A donor in a prolate valley

The masses along x, y and z are 1, 1 and 20. In effective atomic units H = ½p_x² + ½p_y² + 0.025p_z² − 1/r. Enclose E, the third level with L_z = m = 0 and even parity under z → −z, in the 3D continuum.

Bounds are rounded outwards (lower ones down, upper ones up), and each ε up to which W ≥ 0 is proved is rounded down. Gaps and percentages come from the printed numbers.

Lowering every inverse mass to 0.05 leaves a Coulomb level with n = 3, so E ≥ −1/(2·0.05·3²) ≥ −1.1112.

To prove E ≥ ε, show that H − ε has at most two negative eigenvalues. For a share t of the kinetic energy, write H − ε = [t(p² + λ²)/2 − 1/r] + W. The bracket is diagonal in the Sturmians, which are Coulomb functions with the common exponent λ and ⟨1/r⟩ = 1. Its entries are tλn − 1, with n = radial nodes + ℓ + 1, so only the first few are negative. W is a sum of squares ‖Xψ‖². Projecting each Xψ on a few Sturmians can only lower it, and leaves a finite matrix (Bazley–Fox).

Take t = 0.05, λ = 5.1 and ε = −0.6503, so that W = 0.475(p_x² + p_y²) + 0.00005. Drop the last term, which is positive. Let c₁ to c₁₂ be ψ's coefficients on (nℓ) = 1s, 2s, 3s, 3d, 4s, 4d, 5s, 5d, 5g, 6s, 6d, 6g. The bracket is nonnegative on all others, and on these it gives
  −0.745c₁² − 0.49c₂² − 0.235c₃² − 0.235c₄² + 0.02c₅² + 0.02c₆² + 0.275c₇² + 0.275c₈² + 0.275c₉² + 0.53c₁₀² + 0.53c₁₁² + 0.53c₁₂².
Projected on n ≤ 5, the term in p_x² + p_y² adds
  1.569(c₁ + (31√2/68)c₂ − (3√3/34)c₃ + (21√6/68)c₄ − (4/17)c₅ + (7/17)c₆ − (5√5/34)c₇ + (5√14/68)c₈ − (5√6/68)c₁₀ + (√21/34)c₁₁)²
  + 2.209(c₂ + (25√6/93)c₃ − (5√3/93)c₄ − (8√2/31)c₅ + (14√2/31)c₆ − (5√10/31)c₇ + (5√7/31)c₈ − (5√3/31)c₁₀ + (√42/31)c₁₁)²
  + 2.605(c₃ − (√2/10)c₄ + (3√3/10)c₅ − (3√3/50)c₆ − (√15/5)c₇ + (√42/10)c₈ − (3√2/10)c₁₀ + (3√7/25)c₁₁)²
  + 2.423(c₄ + (2√6/15)c₆ − (√21/21)c₈ + (2√105/21)c₉ − (√14/35)c₁₁ + (√42/21)c₁₂)²
  + 2.423(c₅ − (1/5)c₆ − (√6/3)c₁₀ + (2√21/15)c₁₁)²
  + 2.326(c₆ − (√21/14)c₁₁ + (5√7/14)c₁₂)².
The sum has the diagonal 0.824, 2.37, 3.36, 3.16, 3.53, 3.90, 2.58, 2.01, 2.58, 2.84, 2.10, 2.84. Eliminating c₁₂ down to c₁ gives the pivots 2.84, 1.87, 1.25, 2.39, 1.48, 0.606, 1.45, 0.739, 0.844, 0.0081, −0.224, −0.730. With only two negative pivots, E ≥ −0.6503.

Now every square is projected on n ≤ N + 1 and ℓ ≤ max ℓ + 1. The upper bound is Rayleigh–Ritz's on n ≤ N, with its own λ, and both are checked in interval arithmetic.
N | max ℓ | functions | λ | t | lower | upper | gap/binding | seconds, given λ
3 | 2 | 4 | 5 | 0.049 | −0.73 | −0.10 | 2.7 | 0.03
5 | 4 | 9 | 4 | 0.049 | −0.52 | −0.148 | 1.6 | 0.03
7 | 6 | 16 | 4 | 0.045 | −0.38 | −0.180 | 0.86 | 0.02
10 | 9 | 30 | 4 | 0.036 | −0.289 | −0.217 | 0.31 | 0.02
14 | 10 | 54 | 4 | 0.03 | −0.244 | −0.2261 | 0.077 | 0.04
20 | 12 | 98 | 4 | 0.029 | −0.2350 | −0.2295 | 0.024 | 0.04
28 | 15 | 168 | 3 | 0.049 | −0.2329 | −0.23088 | 0.0087 | 0.07
40 | 19 | 310 | 4 | 0.028 | −0.23198 | −0.23163 | 0.0015 | 0.1
56 | 24 | 572 | 8 | 0.0072 | −0.231802 | −0.231775 | 1.2e-4 | 0.4
The binding energy obeys 0.231775 ≤ −E ≤ 0.231802, and relative gaps use its lower end. The earlier lower bounds fall short of the best upper one by 379% (heaviest mass) and 181% (the worked projection).

At N = 40 and ε = −0.23198, W = 0.486(p_x² + p_y²) + 0.011p_z² + 0.00798. Without the term in p_x² + p_y², the bound is −1.7; without p_z², the bound is −0.301.

Keeping only the lowest angular momenta, at N = 40 and the same λ, with t searched afresh:
max ℓ | its weight in ψ at N = 56 (uncertified) | lower | upper
0 | 0.3265 | none found | −0.079
2 | 0.3684 | −0.45 | −0.139
4 | 0.1950 | −0.327 | −0.183
6 | 0.0721 | −0.273 | −0.208
8 | 0.0247 | −0.249 | −0.220

At N = 40 and λ = 4, a small t leaves more Sturmians with tλn < 1, and a large t makes W ≥ 0 fail sooner:
t | 1/(tλ) | W ≥ 0 is proved up to ε = | lower
0.003 | 83.3 | −0.0240 | none found
0.007 | 35.7 | −0.0560 | none found
0.02 | 12.5 | −0.1600 | −0.23201
0.028 | 8.93 | −0.2240 | −0.23198
0.038 | 6.58 | −0.3040 | −0.3041

The best Ritz function's moments (uncertified) are ⟨1/r⟩ ≈ 0.464, ⟨x² + y²⟩ ≈ 6.66, ⟨z²⟩ ≈ 3.58, ⟨p_x² + p_y²⟩ ≈ 0.255 and ⟨p_z²⟩ ≈ 4.16.

Other levels, bounded the same way:
sector | level | lower | upper | level − E ≥ | ≤
m = 0, odd in z | 1 | −0.51265 | −0.51264 | −0.28088 | −0.28083
m = 1, even in z | 1 | −0.18428 | −0.18427 | 0.04749 | 0.04754
m = 1, odd in z | 1 | −0.13551 | −0.13550 | 0.09626 | 0.09631
m = 0, even in z | 1 | −1.05117 | −1.05114 | −0.81940 | −0.81933

Varying the mass along z:
mass along z | binding at least | at most
6 | 0.13263 | 0.13265
14 | 0.19697 | 0.19700
20 | 0.23177 | 0.23181
28 | 0.26875 | 0.26905